Choosing operators to bound an electron attachment energy: 4 electrons in 4 orbitals of the cation N[Si+]=O with its Si–O bond stretched to 2.10 Å

The cation H₂NOSi⁺ (SMILES N[Si+]=O), with its Si–O bond stretched from 1.48 to 2.10 Å. It lies in the yz plane. Bond lengths in Å: N–Si 1.65. We keep 4 electrons in 4 localized RHF/cc-pVDZ orbitals, and freeze the other 26. Filled in the mean field: 1 = σ(Si–O), 2 = πx(N–Si). Empty: 3 = py(Si), 4 = πx*(N–Si).

Let a_p and b_p remove an up and a down electron from orbital p, and E_pq = a_p†a_q + b_p†b_q. Then H = Σ h_pq E_pq + ½ Σ (pq|rs) (E_pq E_rs − δ_qr E_ps) is defined by these rounded integrals, with h_pq = h_qp and (pq|rs) = (qp|rs) = (rs|pq). Any others are set to zero. That can drop small repulsion integrals, apart from their mean field, which we add to h. With that and the rounding, this H is only a model of the active space. Energies are in millihartree.
h11 = −1732, h22 = −1745, h33 = −1409, h44 = −1397, h24 = −42
(11|11) = 457, (11|22) = 239, (11|33) = 362, (11|44) = 346, (22|22) = 557, (22|33) = 276, (22|44) = 338, (33|33) = 370, (33|44) = 322, (44|44) = 359
(12|12) = 6, (13|13) = 61, (14|14) = 54, (23|23) = 4, (24|24) = 71, (34|34) = 18
(11|24) = −43, (22|24) = 111, (33|24) = −24, (44|24) = −7
(12|14) = −17, (23|34) = −7

Let E₁ be the lowest energy of this finite-basis H for 4 electrons with total spin 0 (sector 1), and E₂ that for 5 electrons with total spin 1/2 (sector 2), in the same orbitals. To bound E₂ − E₁ we need both energies from both sides. ⟨H⟩ is linear in the moments γ_pq = ⟨E_pq⟩ and Γ(pq|rs) = ⟨E_pq E_rs⟩ − δ_qr γ_ps, the spin-free one- and two-electron reduced density matrices (RDMs). As H is real, we can take the state to be real, with γ_pq = γ_qp and Γ(pq|rs) = Γ(rs|pq) = Γ(qp|sr). Minimizing ⟨H⟩ over all values of the moments that meet a chosen set of necessary conditions is a semidefinite program, and gives a lower bound (the variational 2-RDM method, or bootstrap).

Our operators are the excitations E_pq, the triplet excitations M_pq = √6 b_p†a_q, the singlet pairs S_pq = b_q a_p + b_p a_q, the triplet pairs T_pq = √6 a_q a_p, the hole pairs S† and T†, and c_p = √2 a_p and c†. The square roots only clear fractions. Averaging a state over all directions of its spin leaves γ and Γ unchanged, so we always do so, for trial states too. Then γ and Γ determine the averages of our operators' products. Normal ordering gives
⟨E_pq†E_rs⟩ = δ_pr γ_qs + Γ(qp|rs)
⟨M_pq†M_rs⟩ = 3δ_pr γ_qs − Γ(qp|rs) − 2Γ(qs|rp)
⟨S_pq†S_rs⟩ = Γ(pr|qs) + Γ(ps|qr)
For holes, add 2δ_pq w_rs + 2δ_rs w_pq − δ_ps w_rq − δ_rq w_ps to each Γ(pq|rs), where w = δ − γ.

The N-representability conditions that we impose are:
- Sum rules, two for the number of electrons and one for the total spin: in sector 1, Σ γ_pp = 4, Σ_r Γ(pq|rr) = 3γ_pq and Σ_r Γ(pr|rq) = 0, and in sector 2, Σ γ_pp = 5, Σ_r Γ(pq|rr) = 4γ_pq and Σ Γ(pq|qp) = −4.
- Box bounds: 0 ≤ γ_pp ≤ 2, 0 ≤ Γ(pp|qq) ≤ 4, and any other γ is within ±1 and Γ within ±2.
- ⟨A†A⟩ ≥ 0 for each single operator A above.
- The square O†O has ⟨O†O⟩ ≥ 0 for every real combination O of the operators in a chosen basis, so that their moment matrix ⟨A†B⟩ is positive semidefinite. It has a block for each type of operator, and the constant 1 counts as type E. Complete blocks give the P (S, T), Q (S†, T†) and G (E, M) conditions.

This H is small enough to diagonalize, so we do that first. To make a trial state for each sector, we take the main kets of its exact lowest state, and optimize and round their amplitudes. Each trial state, which we don't normalize, gives an upper bound. In its kets, pq creates the singlet pair a_p†b_q† + a_q†b_p†, pp creates a_p†b_p†, and a lone p creates a_p†.
ψ₁ = 100|11 22⟩ − 9|11 44⟩ − 8|22 33⟩ − 6|22 44⟩ − 3|11 24⟩ + |33 44⟩
Its energy is U₁ ≈ −5010.781, and its correlation energy, counted from its first ket, is 14.8. The orbitals hold 1.98, 1.98, 0.01 and 0.02 electrons, each rounded separately.

ψ₂ = 100|11 22 3⟩ − 7|11 44 3⟩ − 7|22 44 3⟩ + 2|11 24 3⟩ − 2|11 34 2⟩
Its energy is U₂ ≈ −5203.910, and its correlation energy, counted from the determinant of its most occupied natural orbitals, is 8.4. The orbitals hold 1.99, 1.99, 1.00 and 0.02 electrons. We also solve each sector with complete blocks beforehand, and use those bounds and the exact energies to decide when to stop.

Each sector's gap is its U minus its lower bound, a gain is a rise of that bound, and the window on E₂ − E₁ is the sum of the two gaps. We use one basis for both sectors. We start with the operators that act only within orbitals {2, 4}:
Block E: 1, E22, E24, E42, E44
Block M: M22, M24, M42, M44
Block S: S22, S24, S44
Block S†: S22†, S24†, S44†
Block T: T24
Block T†: T24†
Block c: c2, c4
Block c†: c2†, c4†
The bounds are then −5500 and −5754.

At each step we look for single operators or groups of up to three that would rule out either sector's minimizer, and shortlist them by cheap estimates that use the trial states. We try each candidate by solving both sectors again, and keep the one that narrows the window most per operator. Those that we show or work through are picked afterwards: the winner, the best for each sector alone, and a sample that favours the better ones. We give each with the lowest eigenvalue that its block would have at each sector's minimizer. It can gain only where that is negative. Choices are made before rounding, and ties or very near ties are broken arbitrarily. Gains, losses and computed bounds follow from the rounded gaps, so a very small gain or loss shows as zero. Moments, matrix entries, weights and other diagnostics are each rounded from unrounded values, so they can disagree in the last digits, or show as zero when small. Numbers are computed in floating point unless they are called proved. Proved bounds are rounded outwards, and their differences come from the printed numbers. By the minimizer we mean the optimal moments, taken near their analytic centre if they aren't unique.

The dual solution is a certificate: it writes ⟨H⟩ as the bound plus nonnegative terms, such as weighted squares. A term's slack is its value in ψ, so the slacks add up to the gap and show where the bound, or ψ, falls short. In a tight certificate, an operator's square can therefore have a large weight only if the operator nearly annihilates ψ. A certificate's split into squares isn't unique, so squares that we quote in different places can come from different splits.

Step 1. The gaps are 489 and 550. We try 13 candidates, and show 7.
The minimizer in sector 1 has Γ(12|14) = 2 (0.00 in ψ₁; coefficient −34 in ⟨H⟩, counting every term with this moment), γ11 = 2, γ22 = 1.99, γ44 = 0.01, Γ(11|11) = 2, Γ(22|44) = 0 and Γ(24|42) = 0. For O = S11† − S24†,
⟨O†O⟩ = [4 − 4γ11 + 2Γ(11|11)] + [2 − γ22 − γ44 + Γ(22|44) + Γ(24|42)] − 4Γ(12|14) = 0.00 + 0.00 − 8.00 = −8.00, against 0.06 in ψ₁.
add | eigenvalue in sector 1 | in sector 2 | gain in sector 1 | in sector 2
E12, E14, E21 | −4.0 | −4.0 | 119 | 148
M23, M34, M43 | −12 | −8.8 | 177 | 80
S11, S33 | −11 | −11 | 366 | 350
S33 | −6.6 | −6.5 | 72 | 72
S11† | −6.6 | −6.5 | 183 | 184
S11†, S33† | −11 | −12 | 346 | 375
S33† | −4.8 | −6.5 | 37 | 67
We keep S11†, which puts a singlet pair into σ(Si–O). To see why S11† and S44† go together, note that S11†|22 44 3⟩ = S44†|11 22 3⟩. These kets have amplitudes −7 and 100 in ψ₂, so they cancel in S11† + 0.07 S44†. Its square averages to 0 in ψ₂, against 0.019 for S11† alone. The new certificate in sector 2 has S11† in the square of S11† + 0.08 S44† − 0.05 S24† + …, with weight 171, and its cross terms with S11† supply all of the coefficient 54 of Γ(14|14) in ⟨H⟩.

Step 2. The gaps are 306 and 366. We try 14 candidates, and show 6.
The minimizer in sector 1 has Γ(24|33) = −2 (0.00 in ψ₁; coefficient −48 in ⟨H⟩), Γ(23|34) = −2 (0.00 in ψ₁; coefficient −14 in ⟨H⟩), γ33 = 0.02, Γ(22|33) = 0, Γ(23|32) = 0, Γ(33|44) = 0.03 and Γ(34|43) = −0.02. For O = M23 − M43,
⟨O†O⟩ = [3γ33 − 2Γ(22|33) − Γ(23|32)] + [3γ33 − 2Γ(33|44) − Γ(34|43)] + 2[Γ(23|34) + 2Γ(24|33)] = 0.06 + 0.02 − 12.00 = −11.92, against less than 0.1 in ψ₁.
add | eigenvalue 1 | eigenvalue 2 | gain 1 | gain 2
E23, E34, E43 | −2.0 | −3.7 | 103 | 88
E33 | −2.5 | −2.4 | 75 | 71
M23, M32, M34 | −10 | −8.8 | 124 | 53
M23, M43 | −6.0 | −1.0 | 113 | 16
S11 | −0.031 | −0.024 | 1 | 0
S33† | −6.0 | −7.8 | 163 | 191
We keep S33†, which puts a singlet pair into py(Si).

Step 3. The gaps are 142.6 and 175.2. We try 12 candidates, and show 6.
Sector 1. Terms with most slack, taking at most one from each block: 33(2 + Γ(24|33)) has 67; 15(2 − Γ(12|41)) has 29; the square of S11† + 0.75 S44† + 0.74 S33† − 0.53 S24† + … with weight 7.0 has 24.
Sector 2. Slack in each block or other part of the certificate, leaving out any that rounds to zero: box bounds 170, single operators 1, M 1, S† 3.
Sector 2. Terms with most slack: 34(2 − Γ(12|41)) has 70; 35(2 − Γ(11|24)) has 66.
Sector 2. The off-diagonal moments that lower the minimizer's energy most, relative to ψ₂, are Γ(11|24) = 2 (0.11 in ψ₂; coefficient −86 in ⟨H⟩), Γ(12|41) = 2 (−0.06 in ψ₂; coefficient −34 in ⟨H⟩) and Γ(23|34) = 2 (0.00 in ψ₂; coefficient −14 in ⟨H⟩).
The minimizer in sector 2 has Γ(12|41) = 2 (−0.06 in ψ₂; coefficient −34 in ⟨H⟩), Γ(11|24) = 2 (0.11 in ψ₂; coefficient −86 in ⟨H⟩), γ11 = 1.99, γ44 = 0.07, Γ(11|11) = 1.99, Γ(22|44) = 0.12 and Γ(24|42) = −0.06. For O = M11 + M24,
⟨O†O⟩ = [3γ11 − 3Γ(11|11)] + [3γ44 − 2Γ(22|44) − Γ(24|42)] − 2[Γ(11|24) + 2Γ(12|41)] = 0.00 + 0.03 − 12.00 = −11.97, against less than 0.1 in ψ₂.
add | eigenvalue 1 | eigenvalue 2 | gain 1 | gain 2
E33 | −2.6 | −2.4 | 76.0 | 70.6
M11 | −7.3 | −7.3 | 60.0 | 102.0
M33 | −7.3 | −1.1 | 60.0 | 13.5
S33 | −4.0 | −0.92 | 24.5 | 3.2
S12†, S14† | −4.0 | −4.0 | 80.0 | 135.2
T23†, T34† | 0 | −2.8 | 0.0 | 52.1
We keep M11, which flips the spin in σ(Si–O). The new certificate in sector 2 has M11 in the square of M11 + 0.11 M24 − 0.008 M42 + …, with weight 82, and its cross terms with M11 supply all of the coefficient −34 of Γ(12|41) in ⟨H⟩.

Step 4. The gaps are 82.6 and 73.2. We try 13 candidates, and show 9.
Sector 2. Terms with most slack: 18(2 − Γ(11|24)) has 34; 14(2 − Γ(23|34)) has 28.
The minimizer in sector 2 has Γ(11|24) = 2 (0.11 in ψ₂; coefficient −86 in ⟨H⟩). For A = E24, B = E11 and C = E22,
⟨A†A⟩ = γ44 + Γ(24|42) = 0.01
⟨A†B⟩ = Γ(11|24) = 2, ⟨B†B⟩ = γ11 + Γ(11|11) = 3.99
⟨A†C⟩ = γ24 + Γ(22|24) = 0.00, ⟨B†C⟩ = Γ(11|22) = 3.97, ⟨C†C⟩ = γ22 + Γ(22|22) = 3.98
So O = A − 0.8B + 0.6C has ⟨O†O⟩ = −3.0, against 0.15 in ψ₂.
add | eigenvalue 1 | eigenvalue 2 | gain 1 | gain 2
E11 | −2.0 | −2.0 | 56.0 | 40.7
E33 | −2.6 | −2.4 | 56.0 | 40.7
M12, M14 | −3.0 | −3.0 | 56.0 | 40.5
M23, M34, M43 | −6.7 | −1.4 | 79.2 | 17.1
M23, M43 | −3.0 | −1.0 | 56.0 | 14.1
S33 | −4.0 | −0.93 | 23.7 | 3.3
S12†, S14† | −1.0 | −1.0 | 56.0 | 40.7
T23, T34 | −3.0 | −2.8 | 56.0 | 49.1
T12†, T14† | −3.0 | −3.0 | 56.0 | 40.7
We keep E11, which counts the electrons in σ(Si–O).

Step 5. The gaps are 26.62 and 32.5. We try 11 candidates, and show 7.
Sector 2. Slack by part: box bounds 27.9, single operators 0.9, E 0.1, M 0.2, S† 3.4.
Sector 2. Terms with most slack: 14(2 − Γ(23|34)) has 28.
Sector 2. Off the diagonal, the energy is lowered most by Γ(23|34) = 2 (0.00 in ψ₂; coefficient −14 in ⟨H⟩), Γ(34|34) = −0.48 (0.00 in ψ₂; coefficient 18 in ⟨H⟩), Γ(11|24) = 0.16 (0.11 in ψ₂; coefficient −86 in ⟨H⟩) and Γ(24|42) = −0.06 (−0.01 in ψ₂; coefficient 71 in ⟨H⟩).
The minimizer in sector 2 has Γ(23|34) = 2 (0.00 in ψ₂; coefficient −14 in ⟨H⟩), Γ(22|33) = 1.87, Γ(23|32) = −0.93, Γ(24|33) = 0.07, Γ(33|44) = 0.02 and Γ(34|43) = −0.02. For O = S34 − 0.8 S23,
⟨O†O⟩ = [Γ(33|44) + Γ(34|43)] + 0.64[Γ(22|33) + Γ(23|32)] − 1.6[Γ(23|34) + Γ(24|33)] = 0.00 + 0.60 − 3.31 = −2.71, against 0.55 in ψ₂.
add | eigenvalue 1 | eigenvalue 2 | gain 1 | gain 2
E23, E32 | −0.012 | 0 | 1.09 | 0.0
E23, E43 | −0.000002 | −1.6 | 0.00 | 26.0
M33 | 0 | −3.4 | 0.00 | 27.9
M34, M43 | −6.0 | −0.43 | 23.56 | 2.1
S11 | −0.00080 | −0.0067 | 0.04 | 0.1
S23, S34 | −0.000002 | −1.7 | 0.00 | 27.1
S33 | −4.0 | −0.94 | 23.79 | 3.5
We keep M33, which flips the spin in py(Si).

Step 6. The gaps are 26.62 and 4.56. We try 8 candidates, and show 6.
Sector 1. Slack by part: box bounds 0.1, single operators 1.5, E 0.7, S 0.1, S† 24.0, T 0.2.
The minimizer in sector 1 has Γ(34|34) = −1.99 (0.01 in ψ₁; coefficient 18 in ⟨H⟩), Γ(33|33) = 0.00 and Γ(44|44) = 0.01. For O = S33 + S44,
⟨O†O⟩ = 2Γ(33|33) + 2Γ(44|44) + 4Γ(34|34) = 0.00 + 0.02 − 7.96 = −7.94, against 0.11 in ψ₁.
add | eigenvalue 1 | eigenvalue 2 | gain 1 | gain 2
E23, E32 | −0.012 | 0 | 1.09 | 0.00
E34, E43 | −2.0 | −0.16 | 23.55 | 1.80
M34, M43 | −6.0 | −0.43 | 23.56 | 2.08
S11 | −0.00080 | −0.0044 | 0.04 | 0.03
S33 | −4.0 | −0.94 | 23.79 | 3.48
T23†, T34† | 0 | −0.0089 | 0.00 | 0.06
We keep S33, which takes a singlet pair from py(Si). Since S33 takes an electron from the nearly empty py(Si), it nearly annihilates ψ₁, and its square averages to only 0.025 there. The new certificate in sector 1 has S33 in the square of S44 − 0.99 S24 + 0.14 S33 + 0.08 S22, with weight 22, and its cross terms with S33 supply 13 of the coefficient 18 of Γ(34|34) in ⟨H⟩.

Step 7. The gaps are 2.827 and 1.081. We try 8 candidates, and show 5.
Sector 2. Terms with most slack: the square of S13† with weight 66 has 0.32; the square of E34 with weight 19 has 0.25.
Sector 2. Off the diagonal, the energy is lowered most by Γ(14|14) = −0.155 (−0.138 in ψ₂; coefficient 54 in ⟨H⟩), Γ(23|34) = 0.05 (0.00 in ψ₂; coefficient −14 in ⟨H⟩) and Γ(11|24) = 0.1126 (0.1103 in ψ₂; coefficient −86 in ⟨H⟩).
The minimizer in sector 1 has Γ(24|24) = −0.216 (−0.18 in ψ₁; coefficient 71 in ⟨H⟩), Γ(14|14) = −0.154 (−0.12 in ψ₁; coefficient 54 in ⟨H⟩), Γ(11|11) = 1.97, Γ(12|12) = 0.02, Γ(22|22) = 1.97 and Γ(44|44) = 0.024. For O = S44 + 0.1 S11 + 0.1 S22,
⟨O†O⟩ = 2Γ(44|44) + 0.02Γ(11|11) + 0.02Γ(22|22) + 0.4Γ(14|14) + 0.4Γ(24|24) + 0.04Γ(12|12) = 0.048 + 0.039 + 0.039 − 0.062 − 0.086 + 0.001 = −0.021, against 0.0076 in ψ₁.
add | eigenvalue 1 | eigenvalue 2 | gain 1 | gain 2
E12, E21 | −0.017 | −0.0042 | 1.034 | 0.211
E32, E34 | −0.0014 | −0.010 | 0.022 | 0.169
M12, M14, M21 | −0.052 | −0.015 | 1.066 | 0.353
M12, M21, M41 | −0.054 | −0.015 | 1.116 | 0.308
S11 | −0.039 | −0.018 | 1.194 | 0.300
We keep S11, which takes a singlet pair from σ(Si–O). Note that S33|22 33⟩ = S11|11 22⟩. These kets have amplitudes −8 and 100 in ψ₁, so they cancel in S33 + 0.08 S11. Its square averages to 0.00008 in ψ₁, against 0.025 for S33 alone. The new certificate in sector 1 has S11 in the square of S44 + 0.83 S33 + 0.14 S11 + 0.1 S22 + …, with weight 55, and its cross terms with S11 supply 31 of the coefficient 54 of Γ(14|14) in ⟨H⟩.

Step 8. The gaps are 1.633 and 0.781. We try 12 candidates, and show 6.
Sector 2. Slack by part: single operators 0.46, E 0.01, M 0.26, S 0.01, S† 0.01, T† 0.03.
Sector 2. Off the diagonal, the energy is lowered most by Γ(23|34) = 0.06 (0.00 in ψ₂; coefficient −14 in ⟨H⟩), Γ(14|14) = −0.146 (−0.138 in ψ₂; coefficient 54 in ⟨H⟩), Γ(34|43) = −0.022 (−0.008 in ψ₂; coefficient 18 in ⟨H⟩) and Γ(11|24) = 0.1124 (0.1103 in ψ₂; coefficient −86 in ⟨H⟩).
The minimizer in sector 1 has Γ(34|43) = −0.020 (0.000 in ψ₁; coefficient 18 in ⟨H⟩), γ33 = 0.020, γ44 = 0.028 and Γ(34|34) = 0.013. For O = E43 − 0.7 E34,
⟨O†O⟩ = [γ33 + Γ(34|43)] + 0.49[γ44 + Γ(34|43)] − 1.4Γ(34|34) = 0.0000 + 0.0039 − 0.0182 = −0.0143, against 0.011 in ψ₁.
add | eigenvalue 1 | eigenvalue 2 | gain 1 | gain 2
E32, E34 | 0 | −0.013 | 0.000 | 0.132
E34, E43 | −0.010 | −0.000002 | 0.581 | 0.000
M12, M21 | −0.027 | −0.0053 | 0.538 | 0.033
S23, S34 | −0.000009 | −0.0065 | 0.000 | 0.070
T23, T34 | −0.000036 | 0.024 | 0.000 | 0.000
T23†, T34† | 0 | −0.0027 | 0.000 | 0.018
We keep E34 and E43. Since E34 takes an electron from the nearly empty πx*(N–Si), it nearly annihilates ψ₁, and its square averages to only 0.025 there. The new certificate in sector 1 has E34 in the square of E43 − 0.6 E34, with weight 59.

With 9 operators added, the gaps are 1.052 and 0.781. We stop here, because little is left to gain in this way. Complete blocks would leave 1.018 and 0.549. This is what each of the earlier choices is now worth:
operators | loss in sector 1 if removed | in sector 2
S11† | 6.40 | 27.36
S33† | 3.37 | 16.90
M11 | 0.000 | 71.3
E11 | 55.9 | 55.3
M33 | 0.000 | 27.86
S33 | 1.048 | 1.753
S11 | 1.775 | 0.298

The sum-of-squares certificate for the conditions that we chose, rounded to rational numbers and verified in exact arithmetic, proves E₁ ≥ −5011.834. These are some of its main squares:
weight | operator | slack
123 | S11† + 0.1 S33† − 0.07 S24† + 0.06 S44† + … | 0.18
82 | E24 − 0.17 E44 − 0.16 E11 + 0.39 + … | 0.12
78 | S44 + 0.28 S33 + 0.1 S22 + 0.08 S11 + … | 0.05
75 | S22† + 0.89 S24† + 0.07 S44† + … | 0.07
Note that S11†|22 33⟩ = S33†|11 22⟩. These kets have amplitudes −8 and 100 in ψ₁, so they cancel in S11† + 0.08 S33†. Its square averages to 0.014 in ψ₁, against 0.040 for S11† alone.

The sum-of-squares certificate for the conditions that we chose, rounded to rational numbers and verified in exact arithmetic, proves E₂ ≥ −5204.691. These are some of its main squares:
weight | operator | slack
167 | S24† + 0.49 S22† + 0.06 S44† − 0.05 S11† + … | 0.001
161 | S11† + 0.09 S33† + 0.08 S44† + 0.03 S22† | 0.01
69 | M24 + 0.1 M22 − 0.09 M44 − 0.06 M42 + … | 0.24
24 | S44 − 0.18 S24 + 0.14 S33 + 0.07 S22 + … | 0.01
Note that S24†|11 24 3⟩ = −S44†|11 22 3⟩ and S24†|11 34 2⟩ = 0.5 S44†|11 22 3⟩. In ψ₂, |11 24 3⟩, |11 34 2⟩ and |11 22 3⟩ have amplitudes 2, −2 and 100, so they cancel in S24† + 0.03 S44†. Its square averages to 0 in ψ₂, against 0.0036 for S24† alone.

With the trial states, we have proved −5011.834 ≤ E₁ ≤ −5010.781 and −5204.691 ≤ E₂ ≤ −5203.909, and so −193.910 ≤ E₂ − E₁ ≤ −192.075. In particular, sector 2 is the lower. This holds for this rounded H, and is not a bound for the real molecule. Our earlier diagonalization gave E₂ − E₁ ≈ −193.056.